Enclosing the natural occupation numbers of o-benzyne

o-Benzyne, C₆H₄, has the SMILES C1#CC=CC=C1, whose order numbers its heavy atoms. It is held planar, with these (y, z) in Å and their images under y → −y: C1 (−0.63, 1.55), C3 (1.46, 0.45), C4 (0.70, −0.75), H on C3 (2.55, 0.45), H on C4 (1.23, −1.70). Ĥ is the Coulomb Hamiltonian of 4 electrons (36 more are frozen) in 16 orbitals: 2b₁² 1a₂² of Hartree–Fock (RHF) in cc-pVDZ, and the 14 virtual combinations closest to the STO-3G space. Its rounded integrals define a finite-basis problem, not the continuum one. Energies are in mEh, with totals counted from E(RHF) = −229.404 Eh. The lowest Fock levels are 2b₁ −352, 1a₂ −350, 8b₂ 128, 3b₁ 206, 2a₂ 259 and 3a₂ 477. Percentages are uncertified weights of vectors in excitations i → a of the RHF determinant (only the largest are listed).

ψ is the lowest of 1436 ¹A₁ states (in C₂v), and n₁ ≥ … ≥ n₁₆ are the eigenvalues of its spin-summed one-electron density matrix. Given sharp floors L under its energy and β under the next level, bound them from the energies E and occupations of trial states φ: the normalized Møller–Plesset wavefunctions through a given order. Bounds are rounded outwards. Widths are taken from the printed bounds; other table entries, intermediate steps and diagnostics use unrounded values.

As an exception, sums of occupations come from their rounded bounds. The margin (±) from Weyl's inequality is rounded up.

The second ¹A₁ level (60% 2b₁ → 3b₁), rounded down, is β = 258. A verified Cholesky factorization of Ĥ − β plus a rank-one term proves that only ψ lies below it (this step needs the whole matrix, and is not timed below). A converged Temple bound gives L ≈ −38.604. By Eckart, the angle between φ and ψ has sin²θ ≤ (E − L)/(β − L). Half of any orbital's occupation is a probability, sin²α, and no measurement separates two states by more than their angle, so α moves by at most θ. By min–max this holds for each n_k.

Order 2 lies 1.0205 above L, so θ ≤ arcsin √(1.0205/296.604) ≈ 0.05870. Its n₃ = 0.0373 has α = 0.1370, so ψ's lies between 2 sin²(0.1370 − θ) and 2 sin²(0.1370 + θ), in [0.012, 0.076]. Its n₂ = 1.9620 has α = 1.4325, so ψ's lies between 2 sin²(1.4325 − θ) and 2 sin²(1.4325 + θ), in [1.923, 1.988]. Weyl's inequality with the trace distance gives only n₃ = 0.0373 ± 0.118, which does not even prove it positive. The last column divides by the uncertified true n₃ = 0.0515.
φ | dimension | ms to find φ | E − L | θ ≤ | true θ (uncertified) | n₂ of φ | of ψ | n₃ of φ | of ψ | width/n₃
RHF | 1 | <0.1 | 38.6 | 0.370 | 0.22 | 2 | [1.739, 2] | 0 | [0, 0.261] | 5.1
order 1 | 148 | 2 | 4.89 | 0.129 | 0.085 | 1.9764 | [1.889, 2] | 0.0225 | [0, 0.109] | 2.1
order 2 | 1436 | 4 | 1.02 | 0.0587 | 0.040 | 1.9620 | [1.923, 1.988] | 0.0373 | [0.012, 0.076] | 1.2
order 3 | 1436 | 6 | 0.207 | 0.0265 | 0.018 | 1.9546 | [1.937, 1.970] | 0.0448 | [0.030, 0.062] | 0.62
order 4 | 1436 | 8 | 0.0394 | 0.0116 | 0.0079 | 1.9510 | [1.943, 1.958] | 0.0485 | [0.041, 0.056] | 0.29
order 6 | 1436 | 12 | 0.00105 | 0.00189 | 0.0013 | 1.9485 | [1.9472, 1.9497] | 0.0510 | [0.0498, 0.0523] | 0.049

With order 6's θ ≤ 0.00189, the largest occupations are:
occupation | φ's natural orbital | in φ | α | in ψ
n₁ | 100% 2b₁ | 1.9570 | 1.4237 | [1.9559, 1.9581]
n₂ | 100% 1a₂ | 1.9485 | 1.4096 | [1.9472, 1.9497]
n₃ | 100% 3b₁ | 0.0510 | 0.1604 | [0.0498, 0.0523]
n₄ | 100% 2a₂ | 0.0395 | 0.1410 | [0.0384, 0.0406]
n₅ | 100% 3a₂ | 0.0029 | 0.0380 | [0.00260, 0.00318]
n₆ | 76% 8b₂ | 0.0004 | 0.0145 | [0.00032, 0.00054]
n₇ | 80% 10b₂ | 0.0002 | 0.0109 | [0.00016, 0.00033]
n₈ | 57% 12a₁ | 0.0002 | 0.0103 | [0.00014, 0.00030]

The weak occupations, from n₃ on and including those not shown, add up to [0.0915, 0.0979], while 4 less the others gives [0.0922, 0.0969]. Between 0.02 and 1.98, a common rule for choosing active orbitals, lie n₁ to n₄, and provably no others. Lowering L by 0.1 would widen n₃ to [0.040, 0.064], by 1 to [0.020, 0.094] and by 10 to [0, 0.225].